A particle in a convex hexagon

The vertices are A(1, 0), B(8, 0), C(9, 2), D(7, 3), E(2, 2) and F(0, 1). Bound the lowest eigenvalue λ of the continuum −∇² with hard walls.

Bounds are rounded outwards (lower ones down, upper ones up), and mean energies are rounded up. Gaps and errors come from the printed bounds.

Each side has a linear function d that vanishes on it, and a point's distance from it is d/|∇d|.

side | function | length | value at (13/2, 3/2) | length/distance
AB | d₁ = y | 7 | 3/2 | 14/3
BC | d₂ = y + 16 − 2x | √5 | 9/2 | 10/9
CD | d₃ = 13 − x − 2y | √5 | 7/2 | 10/7
DE | d₄ = x + 8 − 5y | √26 | 7 | 26/7
EF | d₅ = x + 2 − 2y | √5 | 11/2 | 10/11
FA | d₆ = x + y − 1 | √2 | 7 | 2/7

The area is S = 19, the perimeter P = 20.2214, and the last column adds up to Q = 12.115. As 7d₁ + d₃ + d₄ = 21, the inradius is R ≤ 21/(7 + √5 + √26) ≤ 1.465. With j = 2.4048255… the first zero of J₀, the classical inequalities for convex regions give:

name | inequality | bound
Hersch | λ ≥ (π/2R)² | 1.149
Makai | λ ≥ (πP/4S)² | 0.6987
Faber–Krahn | λ ≥ πj²/S | 0.9562
Pólya–Szegő | λ ≤ j²Q/2S | 1.844
Pólya | λ ≤ (πP/2S)² | 2.795

Next, |∇ψ|² = (1/4)(∂xψ)² + (3/16)(∂xψ + 2∂yψ)² + (1/16)(3∂xψ − 2∂yψ)². The longest chords in these directions are (17/2)×(1, 0) (between F and (17/2, 1)), (3/2)×(1, 2) (between D and (11/2, 0)) and (16/13)×(3, −2) (between B and (56/13, 32/13)). On a chord t×v, the squared derivative along v costs at least π²/t², so λ ≥ π²(1/289 + 1/12 + 169/4096) ≥ 1.263.

Barta's bound is the infimum of −∇²φ/φ for a positive φ. With φ = d₁^0.8 d₂^0.5 d₃^0.2 d₄^0.8 d₅^0.2 d₆^0.3 that ratio is

0.16/d₁² + 1.25/d₂² + 0.8/d₃² + 4.16/d₄² + 0.8/d₅² + 0.42/d₆² − 0.8/(d₁d₂) + 0.64/(d₁d₃) + 6.4/(d₁d₄) + 0.64/(d₁d₅) − 0.48/(d₁d₆) + 5.6/(d₂d₄) + 0.8/(d₂d₅) + 0.3/(d₂d₆) − 2.88/(d₃d₄) − 0.24/(d₃d₅) + 0.36/(d₃d₆) − 3.52/(d₄d₅) + 1.92/(d₄d₆) + 0.12/(d₅d₆).

Exact Bernstein coefficients on 18 triangles show it to be at least 1.01. At (6.5, 1.4), where d = (1.4, 4.4, 3.7, 7.5, 5.7, 6.9), it is 1.014. This bound is below Hersch's.

Crouzeix–Raviart elements prove λ₂ ≥ 2.37, so Temple's bound is mean − variance/(2.37 − mean). The trial states are d₁d₂d₃d₄d₅d₆ times a polynomial. The mean energy and variance below belong to the polynomial that is best for Temple, and Rayleigh's upper bound has its own.

degree | terms | mean | variance | Temple | Rayleigh | gap/Rayleigh | time
0 | 1 | 1.942 | 1.96 | no bound | 1.942 | – | 8 ms
1 | 3 | 1.716 | 0.798 | 0.495 | 1.698 | 71% | 10 ms
2 | 6 | 1.673 | 0.650 | 0.740 | 1.663 | 56% | 10 ms
4 | 15 | 1.681 | 0.272 | 1.286 | 1.644 | 22% | 20 ms
6 | 28 | 1.690 | 0.1925 | 1.406 | 1.641 | 14% | 40 ms
8 | 45 | 1.682 | 0.152 | 1.461 | 1.63959 | 11% | 60 ms

Lehmann–Goerisch with 761 quintic finite-element functions gives 1.638860 ≤ λ ≤ 1.638863. Measured from the latter, Temple's error at degree 8 is about 240 times Rayleigh's. At E, with 164.7°, ψ grows as r^1.09, but these polynomials as r².